He₂³⁺ at a bond length of 3, lowest πu state: from a local energy fitted at a few configurations to a proof

An electron moves around two fixed nuclei on the z axis: A, of charge 2, at z = −1.5, and B, of charge 2, at z = 1.5. Its distances are a from A and b from B. E is the lowest level with angular momentum 1 about the z axis. In atomic units, without the constant Coulomb energy between A and B,
  H = −∇²/2 + V, with V = −2/a − 2/b.
A large variational calculation gives E ≈ −1.187966 (computed), and the continuum for this symmetry starts at 0. The task is to prove a lower bound without a basis set.

The configurations are |a − b| ≤ 3 ≤ a + b. Let c = (a² + b² − 9)/(2ab), the cosine of the angle between the directions to A and B. The lowest state is unique and has no nodes beyond those that its symmetry forces, so it is χ times a function of a and b that is symmetric in a and b, where χ = x + iy. As ∇²χ = 0, ∇²(χf) = χΔf, where Δf = ∇²f + 2∇χ·∇f/χ. Then
  |∇a|² = 1, |∇b|² = 1, ∇a·∇b = c, Δa = 4/a, Δb = 4/b.

The local energy of φ = χ exp(−S) is
  W = Hφ/φ = V + ΔS/2 − |∇S|²/2.
For any state ψ of this form, integration by parts gives ⟨ψ|H − W|ψ⟩ = ∫|∇ψ − ψ∇φ/φ|²/2 ≥ 0, so E ≥ inf W (Barta's inequality). Here S must be finite inside the region. It may have cusps, but no kink across a surface, which would add a delta function to W. It is easy to choose the coefficients that maximize the lowest W on a sample of configurations, but that proves nothing, since the optimum tends to push W down wherever it is not sampled. So minimize W numerically to find a counterexample, a simple configuration where W is lower, add it to the sample, and optimize again. The coefficients are rounded one at a time, optimizing the rest again. Rounding can lower W a little. The final bound is a round number just below inf W, and its gap to E comes from the printed numbers. Where W can diverge, the constraint is that its leading coefficient is not negative. Limits are for ε → 0⁺.

Take S = α(a + b) + β(a − b)⁴ + γ ln(5 + ab), for which
  W = 2(α − 1)/a + 8β(a − b)³/a + 2(α − 1)/b − 8β(a − b)³/b + 12β(a − b)² − 12βc(a − b)² + 2γa/(b(5 + ab)) + 2γb/(a(5 + ab)) + γc/(5 + ab) − γa²/(2(5 + ab)²) − γb²/(2(5 + ab)²) − γabc/(5 + ab)² − (α + 4β(a − b)³ + γb/(5 + ab))²/2 − (α − 4β(a − b)³ + γa/(5 + ab))²/2 − c(α + 4β(a − b)³ + γb/(5 + ab))(α − 4β(a − b)³ + γa/(5 + ab)).
The last two terms of S were picked by scanning about 14 simple ones, with constants sized from the variational wave function. That scan already optimized S over all configurations, and proved E ≥ −1.299 with
  S = 0.31(a + b) − 0.002(a − b)⁴ + 1.6 ln(5 + ab).
Here the coefficients are found again from a sample, and the known optimum's gap to E sets how finely to round, and when to stop.

Begin with a sample of typical configurations, drawn at random from the variational wave function and moved to the nearest points of a coarse grid:
  a = 3.75, b = 3.25 (on the side of B): W ≈ −1.149 + 1.149α + 1.036β + 0.2043γ − (1.281α + 0.2609γ)² − (0.2996β − 0.008715γ)²
  a = 2.5, b = 1.5 (on the side of B): W ≈ −2.133 + 2.133α + 10.67β + 0.4582γ − (0.9661α + 0.2208γ)² − (4.131β − 0.05902γ)²
  a = 3, b = 2 (on the side of B): W ≈ −1.67 + 1.67α + 6.67β + 0.354γ − (1.15α + 0.262γ)² − (3.27β − 0.0371γ)²
  a = 3.25, b = 0.75 (on the side of B): W ≈ −3.282 + 3.282α − 85.9β + 1.166γ − (1.198α + 0.3222γ)² − (46.94β − 0.1262γ)²

Round 1. The best coefficients for the sample are about γ = 1.9, β = 0.00073 and α = 0.24, and the lowest W in it is then −1.196.
A counterexample is a = 4, b = 1 (on the axis, on the side of B), where
  W ≈ −2.5 + 2.5α − 162β + 0.9012γ − (1.414α + 0.3928γ)².
With these coefficients that is −1.485. Add it to the sample.

Round 2. The best coefficients for the sample are about γ = 1.3, β = −0.0018 and α = 0.38, and the lowest W in it is then −1.196.
A counterexample is a = 4, b = 1.7 (on the side of B), where
  W ≈ −1.6765 + 1.6765α − 15.606β + 0.42912γ − (1.3142α + 0.31742γ)² − (25.419β − 0.050902γ)².
With these coefficients that is −1.298. Add it to the sample.

Round 3. The best coefficients for the sample are about γ = −1.6, β = −0.015 and α = 1.054, and the lowest W in it is then −1.222.
A counterexample is a = 2.5, b = 0.5 (between A and B, on the side of B), where
  W ≈ −4.8 + 4.8α − 6.4β + 1.453γ − (45.25β − 0.2263γ)².
With these coefficients that is −2.070. Add it to the sample.

Round 4. The best coefficients for the sample are about γ = 2.5, β = −0.0012 and α = 0.058, and the lowest W in it is then −1.270.
A counterexample is a = 2, b = 1 (between A and B, on the side of B), where
  W ≈ −3 + 3α + 20β + 0.5612γ − (5.657β − 0.101γ)².
With these coefficients that is −1.514. Add it to the sample.

Round 5. The best coefficients for the sample are about γ = 1.5, β = −0.0042 and α = 0.333, and the lowest W in it is then −1.277.
A counterexample is a = 2.3, b = 0.7 (between A and B, on the side of B), where
  W ≈ −3.727 + 3.727α + 28.88β + 0.9057γ − (23.17β − 0.1712γ)².
With these coefficients that is −1.374. Add it to the sample.

Round 6. The best coefficients for the sample are about γ = 0.88, β = −0.0046 and α = 0.494, and the lowest W in it is then −1.288.
A counterexample is a = 3, b = 1 (on the side of B), where
  W ≈ −2.667 + 2.667α − 2.667β + 0.7682γ − (1.08α + 0.27γ)² − (29.21β − 0.1141γ)².
With these coefficients that is −1.311. Add it to the sample.

Round 7. The best coefficients for the sample are about γ = 1.2, β = −0.0033 and α = 0.41, and the lowest W in it is then −1.290.
A counterexample is a = 3.5, b = 1.4 (on the side of B), where
  W ≈ −2 + 2α − 6.966β + 0.54049γ − (1.2376α + 0.30627γ)² − (25.352β − 0.072585γ)².
With these coefficients that is −1.303. Add it to the sample.

Round 8. The best coefficients for the sample are about γ = 1.6, β = −0.0021 and α = 0.31, and the lowest W in it is then −1.293.
No configuration is much lower now. With S = 0.31(a + b) − 0.0021(a − b)⁴ + 1.6 ln(5 + ab), the inequality W ≥ −1.3, with its denominators cleared, was verified rigorously for all configurations by Bernstein subdivision. That proves E ≥ −1.3, which leaves a gap of 0.11 to the computed E. This bound is worse than the −1.299 that the scan had already proved. Without rounding, the lowest W in the sample could reach −1.292 (computed). So no coefficients can give more than about that, and the rest of the gap needs more terms.